Charge transfer with four strictly correlated electrons on 8 sites of a triangular lattice

A finite lattice model has four electrons, at most one per site. Along two unit vectors at 60°, the sites are A (2,0), B (1,1), C (2,1), D (0,2), E (1,2), F (2,2), G (0,3), H (2,3):

    A
   B C
  D E F
   G   H

The softened Coulomb pair energy 120/√(r² + 1) is rounded to w = 85, 60, 54, 42, 38 at squared distances r² = 1, 3, 4, 7, 9. For 0 ≤ x ≤ 0.9 the mean occupations are ρ = A 0.1 + x, B 0.6, C 0.9 − x, D 0.4, E 1 − x, F 0.6, G 0.4, H x. A plan is a mixture of configurations (lists of occupied sites) with these means, and V(x) is the least mean repulsion of any plan.

The pair energies are
   B  C  D  E  F  G  H
A 85 85 54 60 54 42 38
B    85 85 85 60 60 42
C       60 85 85 54 54
D          85 54 85 42
E             85 85 60
F                60 85
G                   54

Lower bounds. For a potential u on the sites, let c be the least of repulsion minus summed u over the 70 configurations. Averaging over a plan gives V(x) ≥ c + Σ u_i ρ_i(x), a line of slope u_A + u_H − u_C − u_E. Each u below is optimal at the stated x, and a configuration that attains c is in brackets.
1. At x = 0, u = (37, 80, 99, 49, 124, 74, 43, 0) has c = 411 − 303 = 108 (ACEG) and Σuρ = 346 − 186x, so V ≥ 454 − 186x.
2. At x = 0.9, u = (3, 40, 31, 3, 49, 43, 0, 3) has c = 370 − 95 = 275 (ABEH) and Σuρ = 128.2 − 74x, so V ≥ 403.2 − 74x.
3. Lines 1 and 2 cross at x ≈ 0.45, where u = (12, 41, 55, 10, 65, 55, 3, 0) has c = 361 − 111 = 250 (ABFG) and Σuρ = 178.5 − 108x, so V ≥ 428.5 − 108x.
4. Lines 1 and 3 cross at x ≈ 0.33, where u = (37, 80, 80, 49, 105, 55, 43, 0) has c = 361 − 215 = 146 (ABFG) and Σuρ = 298.5 − 148x, so V ≥ 444.5 − 148x.
5. Lines 2 and 3 cross at x ≈ 0.74, where u = (12, 41, 53, 10, 65, 53, 3, 0) has c = 370 − 118 = 252 (ABEH) and Σuρ = 175.5 − 106x, so V ≥ 427.5 − 106x.
6. Lines 1 and 4 cross at x = 0.25, where u = (31, 74, 80, 49, 105, 55, 43, 0) has c = 411 − 259 = 152 (ACEG) and Σuρ = 294.3 − 154x, so V ≥ 446.3 − 154x.
7. Lines 2 and 5 cross at x ≈ 0.76, where u = (12, 34, 40, 3, 52, 40, 3, 0) has c = 370 − 98 = 272 (ABEH) and Σuρ = 136 − 80x, so V ≥ 408 − 80x.
8. Lines 1 and 6 cross at x ≈ 0.24, where u = (31, 74, 93, 49, 118, 68, 43, 0) has c = 411 − 285 = 126 (ACEG) and Σuρ = 326.8 − 180x, so V ≥ 452.8 − 180x.

Upper bounds. At both ends, and wherever the highest line changes, a plan attains it:
x = 0: 0.4 BCEG + 0.3 CDEF + 0.2 BCEF + 0.1 ADEF costs 0.4·454 + 0.3·454 + 0.2·485 + 0.1·392 = 454.
Lines 1 and 8, x = 1.2/6 = 0.2: 0.3 ADEF + 0.2 BCEG + 0.2 BCEH + 0.2 BCFG + 0.1 CDEF costs 0.3·392 + 0.2·454 + 0.2·411 + 0.2·404 + 0.1·454 = 416.8.
Lines 8 and 6, x = 6.5/26 = 0.25: 0.35 ADEF + 0.25 BCFG + 0.2 BCEH + 0.15 BCEG + 0.05 CDEH costs 0.35·392 + 0.25·404 + 0.2·411 + 0.15·454 + 0.05·386 = 407.8.
Lines 6 and 4, x = 1.8/6 = 0.3: 0.4 ADEF + 0.2 BCEH + 0.2 BCFG + 0.1 BCEG + 0.1 BCGH costs 0.4·392 + 0.2·411 + 0.2·404 + 0.1·454 + 0.1·349 = 400.1.
Lines 4 and 3, x = 16/40 = 0.4: 0.4 ADEF + 0.2 BCEH + 0.2 BCGH + 0.1 ABFG + 0.1 BCFG costs 0.4·392 + 0.2·411 + 0.2·349 + 0.1·361 + 0.1·404 = 385.3.
Lines 3 and 5, x = 1/2 = 0.5: 0.3 ADEF + 0.2 ABFG + 0.2 BCEH + 0.2 BCGH + 0.1 ADFH costs 0.3·392 + 0.2·361 + 0.2·411 + 0.2·349 + 0.1·327 = 374.5.
Lines 5 and 7, x = 19.5/26 = 0.75: 0.35 ADFH + 0.25 ABFG + 0.2 ABEH + 0.15 BCGH + 0.05 ADEH costs 0.35·327 + 0.25·361 + 0.2·370 + 0.15·349 + 0.05·339 = 348.
Lines 7 and 2, x = 4.8/6 = 0.8: 0.4 ADFH + 0.2 ABEH + 0.2 ABFG + 0.1 ABGH + 0.1 BCGH costs 0.4·327 + 0.2·370 + 0.2·361 + 0.1·321 + 0.1·349 = 344.
x = 0.9: 0.4 ADFH + 0.3 ABGH + 0.1 ABEH + 0.1 ABFG + 0.1 ABFH costs 0.4·327 + 0.3·321 + 0.1·370 + 0.1·361 + 0.1·364 = 336.6.
Mixing neighbouring plans attains it in between, so V is exact throughout. Its greatest sag below its end-to-end chord is 16.52, and relative to that the largest gap was 60% with 2 lines, 18% with 3, 3.0% with 4, 1.8% with 5 and 1.5% with 6 or 7.

At a kink two potentials are optimal, so their difference stops a combination of counts n from fluctuating:
x | slope | in every optimal plan
0.2 | −186 → −180 | n(DGH) = 1
0.25 | −180 → −154 | n(CEF) = 2
0.3 | −154 → −148 | n(AB) = 1
0.4 | −148 → −108 | 40n(FH) + 15n(AC) + n(BD) = 56, and also n(EG) = 1
0.5 | −108 → −106 | n(CF) = 1
0.75 | −106 → −80 | 13n(AGH) + 6n(BD) = 32
0.8 | −80 → −74 | 5n(B) + 4n(FH) + 3n(D) + 2n(EG) = 11, and also n(BFH) = 2
For any bias b between −148 and −108, V(x) − bx is least at x = 0.4.